Nucleation of superconductivity at a surface in a reversing magnetic field

The linearized Ginzburg–Landau operator H = −∂²/∂x² + (−i∂/∂y − A(x))² acts in the continuum half-plane, with ∂ψ/∂x = 0 at x = 0. The field B = A′ is −0.5 for 0 < x < 0.5, 0.5 for 0.5 < x < 2 and 1 for x > 2, and A(0) = 0. Enclose E, the bottom of the spectrum.

Bounds are rounded outwards (lower ones down, upper ones up), and the least values of G and the parabolas' minima are rounded down. Gaps come from the printed numbers.

Here A = −½x, ½x − 0.5 and x − 1.5 in turn. For ψ = e^(iky)f(x), the potential for f is (A − k)², with lowest level E(k).

From above, take f = 63 − 4x − 4x² on 0 < x < 3.5, and 0 elsewhere.
x | ∫f² | ∫f′² | ∫Af² | ∫A²f²
0 to 0.5 | 57053/30 | 56/3 | −56129/240 | 129823/3360
0.5 to 2 | 39573/10 | 312 | 23697/80 | 218961/1120
2 to 3.5 | 8523/10 | 1032 | 30681/40 | 214803/280
The best k is ⟨A⟩ ≈ 0.1236, with energy 0.2030 + 0.1492 − 0.0153, so E ≤ 0.337.

At k = 0.1, for any continuous F, expanding ∫(f′ + Ff)² ≥ 0 bounds E(k) by the least of G = F′ − F² + (A − 0.1)².
x | F | G | least
0 to 0.25 | 0.24x | 0.25 + 0.1x + 0.1924x² | 0.250
0.25 to 0.5 | 0.01 + 0.2x | 0.2099 + 0.096x + 0.21x² | 0.247
0.5 to 0.75 | −0.01 + 0.24x | 0.5999 − 0.5952x + 0.1924x² | 0.261
0.75 to 1 | −0.04 + 0.28x | 0.6384 − 0.5776x + 0.1716x² | 0.232
1 to 1.25 | −0.12 + 0.36x | 0.7056 − 0.5136x + 0.1204x² | 0.251
1.25 to 1.5 | −0.17 + 0.4x | 0.7311 − 0.464x + 0.09x² | 0.237
1.5 to 1.75 | −0.29 + 0.48x | 0.7559 − 0.3216x + 0.0196x² | 0.253
1.75 to 2 | −0.43 + 0.56x | 0.7351 − 0.1184x − 0.0636x² | 0.243
2 to 2.25 | −0.43 + 0.56x | 2.9351 − 2.7184x + 0.6864x² | 0.243
2.25 to 2.5 | −0.34 + 0.52x | 2.9644 − 2.8464x + 0.7296x² | 0.253
above 2.5 | −1.29 + 0.9x | 1.7959 − 0.878x + 0.19x² | 0.788
The boundary term has the right sign, as F(0) = 0 ≥ 0, so E(0.1) ≥ 0.232, against an uncertified estimate of 0.295.

Outside −2.75 ≤ k ≤ 3, |A − k| ≥ 2.5 for 0 ≤ x ≤ 2. Any zero of A − k then has 2.5 magnetic lengths of uniform field on each side. Cut out with Neumann ends, that oscillator starts above 0.98|B|, and the potential is higher everywhere else, so E(k) ≥ 0.98. In between, E(k) − k² is a minimum of functions linear in k, so it's concave and lies above its chords. Fine step potentials bound E(k) at each node:
k | E(k) ≥ | parabola below E back to the last node (rounded) | its minimum
−2.75 | 7.627 | – | –
0 | 0.298 | k² + 0.0849k + 0.2980 | 0.296 at −0.04
0.09 | 0.294 | k² − 0.1344k + 0.2980 | 0.293 at 0.067
0.3 | 0.335 | k² − 0.1948k + 0.3034 | 0.293 at 0.10
1 | 0.756 | k² − 0.6986k + 0.4546 | 0.332 at 0.35
1.9 | 0.985 | k² − 2.6456k + 2.4016 | 0.651 at 1.32
3 | 0.999 | k² − 4.8873k + 6.6608 | 0.689 at 2.44
The weakest stretch, 0 to 0.09, gives E ≥ 0.293.

Finite elements at k = 0.068 give E ≤ 0.294581. Adding nodes where the bound is weakest, with each E(k) bounded to five places:
nodes | weakest k | lower | gap/max abs(B) | seconds
2 | 0.70 | −4.3 | 4.6 | 0.4
4 | 1.94 | −0.13 | 0.42 | 0.7
7 | 0.06 | 0.29423 | 3.5e-4 | 1
9 | 0.07 | 0.294554 | 2.7e-5 | 1
With 9 nodes, the parabolas stay above the unrounded upper bound outside [0.06, 0.09], so any minimizing k lies there.

At k = 0.068, ⟨x⟩ ≈ 0.95, ⟨(A − k)²⟩ ≈ 0.0997 and E″ ≈ 1.6, and the regions hold 0.31095, 0.60786 and 0.08119 of the state (uncertified). The band dips at least 0.705 below the bulk Landau level 1.